Building the Kantorovich potential of seven electrons on 8 sites of a square lattice

A finite lattice model has seven electrons, at most two per site. The sites are A (2,0), B (3,0), C (2,1), D (3,1), E (0,2), F (1,2), G (2,2), H (3,2):

      A B
      C D
  E F G H

The Coulomb pair energy 60/r is rounded to w = 60, 42, 30, 27, 21, 20, 19, 17 at squared distances r² = 1, 2, 4, 5, 8, 9, 10, 13. A pair on one site has w = 180. The mean occupations are ρ = A 0.75, B 0.4, C 1.85, D 1, E 0.15, F 0.75, G 1.35, H 0.75. A plan is a mixture of configurations (lists of occupied sites) with these means, and V is the least mean repulsion of any plan. No quantum state with these occupations has less.

The pair energies are
    A   B   C   D   E   F   G   H
A 180  60  60  42  21  27  30  27
B     180  42  60  17  21  27  30
C         180  60  27  42  60  42
D             180  19  27  42  60
E                 180  60  30  20
F                     180  60  30
G                         180  60
H                             180

Given any potential u on the sites, call a configuration's repulsion minus its sum of u its net energy. If c is the lowest of the 1016 net energies, averaging gives V ≥ c + Σ u_i ρ_i. Start from the Hartree potential Σ_j w_ij ρ_j, rounded: u = A 396, B 332, C 603, D 471, E 219, F 381, G 524, H 411. The lowest is ACCDFGH, with c = 1113 − 396 − 603 − 603 − 471 − 381 − 524 − 411 = −2276, so V ≥ −2276 + 3350.6 = 1074.6.

If every lowest configuration has at most k electrons in a set S, but ρ(S) > k, raising u on S by δ gains δ(ρ(S) − k), until a fuller configuration ties. Each step scans many sets for an S with a large gain. It lists the configurations that are lowest, then one that ties with them soonest and its present net energy. A site written twice counts double, and is raised by 2δ.
1. S = BEG has ρ = 1.9 but gets 1 from ACCDFGH. BCCDFGH has 2 there, at 1089 − 332 − 603 − 603 − 471 − 381 − 524 − 411 = −2236, so δ = 40. Now u = (396, 372, 603, 471, 259, 381, 564, 411), c = −2316, V ≥ 1110.6.
2. S = ABEG has ρ = 2.65 but gets 2 from ACCDFGH, BCCDFGH. ABCDFGG has 4 there, at 1059 − 396 − 372 − 603 − 471 − 381 − 564 − 564 = −2292, so δ = 24/2 = 12. Now u = (408, 384, 603, 471, 271, 381, 576, 411), c = −2340, V ≥ 1118.4.
3. S = EGH has ρ = 2.25 but gets 2 from ABCDFGG, ACCDFGH, BCCDFGG, BCCDFGH. BCCDEGG has 3 there, at 1152 − 384 − 603 − 603 − 471 − 271 − 576 − 576 = −2332, so δ = 8. Now u = (408, 384, 603, 471, 279, 381, 584, 419), c = −2356, V ≥ 1120.4.
4. S = ABEH has ρ = 2.05 but gets at most 2 from ABCDFGG, ACCDFGH, BCCDEGG, BCCDFGG, BCCDFGH. ABCDGGH has 3 there, at 1101 − 408 − 384 − 603 − 471 − 584 − 584 − 419 = −2352, so δ = 4. Now u = (412, 388, 603, 471, 283, 381, 584, 423), c = −2364, V ≥ 1120.6.
5. S = CFGGH has ρ = 6.05 but gets 6 from ABCDFGG, ABCDGGH, ACCDFGH, BCCDEGG, BCCDFGH. ACCDGGH has 7 there, at 1317 − 412 − 603 − 603 − 471 − 584 − 584 − 423 = −2363, so δ = 1. Now u = (412, 388, 604, 471, 283, 382, 586, 424), c = −2370, V ≥ 1120.65.

The lowest configurations can now be mixed into ρ, and such a plan attains the bound:
probability | configuration | repulsion | sum of u
0.55 | ACCDFGH | 1113 | 3483
0.15 | BCCDEGG | 1152 | 3522
0.1 | ABCDFGG | 1059 | 3429
0.1 | BCCDFGH | 1089 | 3459
0.05 | ABCDGGH | 1101 | 3471
0.05 | ACCDGGH | 1317 | 3687
Hence V = 0.55·1113 + 0.15·1152 + 0.1·1059 + 0.1·1089 + 0.05·1101 + 0.05·1317 = 1120.65, which is 554.69 below the mean field, ½Σ_ij w_ij ρ_i ρ_j ≈ 1675.34. Relative to that 554.69, the gap was 8.3% initially, 1.8% after step 1, 0.045% after step 3 and 0.0090% after step 4.

Other starting points would have given:
trial potential | u, rounded | lowest | V ≥ | gap
zero | 0, 0, 0, 0, 0, 0, 0, 0 | ABDEFGH | 770 | 63%
the Fermi–Amaldi potential, 6/7 of Σ_j w_ij ρ_j | 340, 285, 517, 404, 188, 326, 449, 353 | ACCDFGH | 1080.05 | 7.3%
the potential of ρ less the one unit of charge nearest the site (its own first) | 246, 224, 423, 291, 144, 231, 344, 261 | ABCDFGH | 1091.65 | 5.2%